Replacing the long-range repulsion in a C₈H₈ hydrocarbon with one triangle by a short-range lower bound

The molecule is C₈H₈, with the SMILES C=CC(C=C)=C1C=C1. Its eight carbons, numbered in that order, have one π orbital each, and the eight bonds are 1–2–3–4–5, 6–7–8, 3–6 and 6–8. The Hamiltonian is H = −Σ tᵢⱼhᵢⱼ + U Σ nᵢ↑nᵢ↓ + Σ Vᵢⱼ(nᵢ − 1)(nⱼ − 1), where hᵢⱼ = Σσ (c†ᵢσ cⱼσ + h.c.) hops along a bond. The hopping tᵢⱼ is 2.2 eV on 2–3, 3–4, 6–7 and 6–8, and 2.6 eV on the other bonds, with U = 8 eV. The geometry is idealized as flat, with bonds of 1.4 Å, regular rings, radial bonds from the rings and 120° angles in the chains; 1–2–3–4, 6–3–4–5 and 2–3–6–7 are trans. The last sum has each pair of atoms once. At r Å apart, Vᵢⱼ is the screened form U/(2√(1 + 0.6117r²)) rounded to 0.01 eV, which at the shortest distances gives 2.70 eV at 1.40 Å, 1.87 eV at 2.42 Å and 1.71 eV at 2.70 Å.

E₀ is the lowest energy of this finite Pariser–Parr–Pople model with eight π electrons. How much of the repulsion can a short-range model keep, while staying below it as an operator?

Bounds are rounded outwards (lower ones down, upper ones up), and the uniform repulsion W is rounded down. Errors come from the printed numbers.

Up to one-body terms the repulsion is ½Σᵢⱼ Vᵢⱼnᵢnⱼ, with Vᵢᵢ = U. Its rows are:
atom 1: 8.00, 2.70, 1.87, 1.31, 1.16, 1.66, 1.20, 1.51
atom 2: 2.70, 8.00, 2.70, 1.87, 1.66, 1.87, 1.27, 1.43
atom 3: 1.87, 2.70, 8.00, 2.70, 1.87, 2.70, 1.71, 1.71
atom 4: 1.31, 1.87, 2.70, 8.00, 2.70, 1.87, 1.43, 1.27
atom 5: 1.16, 1.66, 1.87, 2.70, 8.00, 1.31, 1.04, 0.98
atom 6: 1.66, 1.87, 2.70, 1.87, 1.31, 8.00, 2.70, 2.70
atom 7: 1.20, 1.27, 1.71, 1.43, 1.04, 2.70, 8.00, 2.70
atom 8: 1.51, 1.43, 1.71, 1.27, 0.98, 2.70, 2.70, 8.00

Put xᵢ = nᵢ − ρᵢ, with ρ = (1.04, 1, 1.11, 1.01, 1.03, 0.99, 0.91, 0.91) rounded from the density of H's numerical ground state, so that Σxᵢ = 0; all eigenvalues below are on such neutral vectors. If V − W is positive semidefinite on them, dropping ½x·(V − W)x can only lower the energy. This is Onsager's argument, and it leaves the repulsion W and a one-body potential. The simpler model's ground state, tried in the full H, also gives an upper bound. A uniform on-site W can be as large as V's least eigenvalue, 4.657 eV, whose charge pattern is (0.14, −0.38, 0.67, −0.35, 0.15, −0.46, 0.14, 0.09). With W = 4.65 eV, the dropped term's mean in H's numerical ground state is spread over V's eigenvectors as follows.

eigenvalue v | ⟨x²⟩ along it | ½(v − 4.65)⟨x²⟩
4.657 | 0.5670 | 0.002
5.077 | 0.4335 | 0.093
5.194 | 0.5300 | 0.144
5.277 | 0.5413 | 0.170
6.209 | 0.2835 | 0.221
7.727 | 0.0664 | 0.102
8.958 | 0.1047 | 0.226

A small semidefinite program then chooses, for each of two ranges, a W that is positive semidefinite on neutral vectors and makes that mean nearly least, and V − W ⪰ 0 is checked exactly after rounding. The table has each entry where some W isn't 0.

atom or pair | V | W on-site | W up to one bond
1 | 8.00 | 5.79 | 5.99
2 | 8.00 | 4.23 | 5.71
3 | 8.00 | 4.55 | 5.44
4 | 8.00 | 4.22 | 5.55
5 | 8.00 | 6.07 | 6.20
6 | 8.00 | 4.82 | 5.94
7 | 8.00 | 5.11 | 6.82
8 | 8.00 | 5.26 | 6.56
1–2 | 2.70 | 0 | 0.72
2–3 | 2.70 | 0 | 0.51
3–4 | 2.70 | 0 | 0.36
3–6 | 2.70 | 0 | 0.46
4–5 | 2.70 | 0 | 0.73
6–7 | 2.70 | 0 | 1.28
6–8 | 2.70 | 0 | 1.22
7–8 | 2.70 | 0 | 1.46

Each interacting model's energy is certified by Cholesky factorization in every spin sector, in about 2.7 s. The best determinant found, which breaks spin symmetry with |n↑ − n↓| up to 0.38, gives −13.527 eV, which is 1.956 eV above the last row's upper bound. Errors are measured from that bound, as shares of this correlation energy.

W | largest eigenvalue of V − W | dropped term's mean in H's state | Σ⟨nᵢ↑nᵢ↓⟩ in the simpler model | E₀ ≥ | E₀ ≤ | lower bound's error
none (Hartree) | 8.96 | 6.831 | 2.02 | −24.291 | −13.463 | 450%
uniform on-site | 4.31 | 0.958 | 1.39 | −16.503 | −15.414 | 52%
on-site | 3.92 | 0.552 | 1.34 | −16.073 | −15.441 | 30%
up to one bond | 1.39 | 0.202 | 1.30 | −15.690 | −15.478 | 11%
all of V | 0.00 | 0.000 | 1.28 | −15.484 | −15.483 | –

Cutting V off in the fluctuations x, while keeping the one-body potential, isn't safe. Taking U alone or U and the bonds' Vᵢⱼ as W leaves least eigenvalues of −3.34 and −3.82 eV in V − W, and gives energies of about −12.614 and −15.372 eV, both above E₀.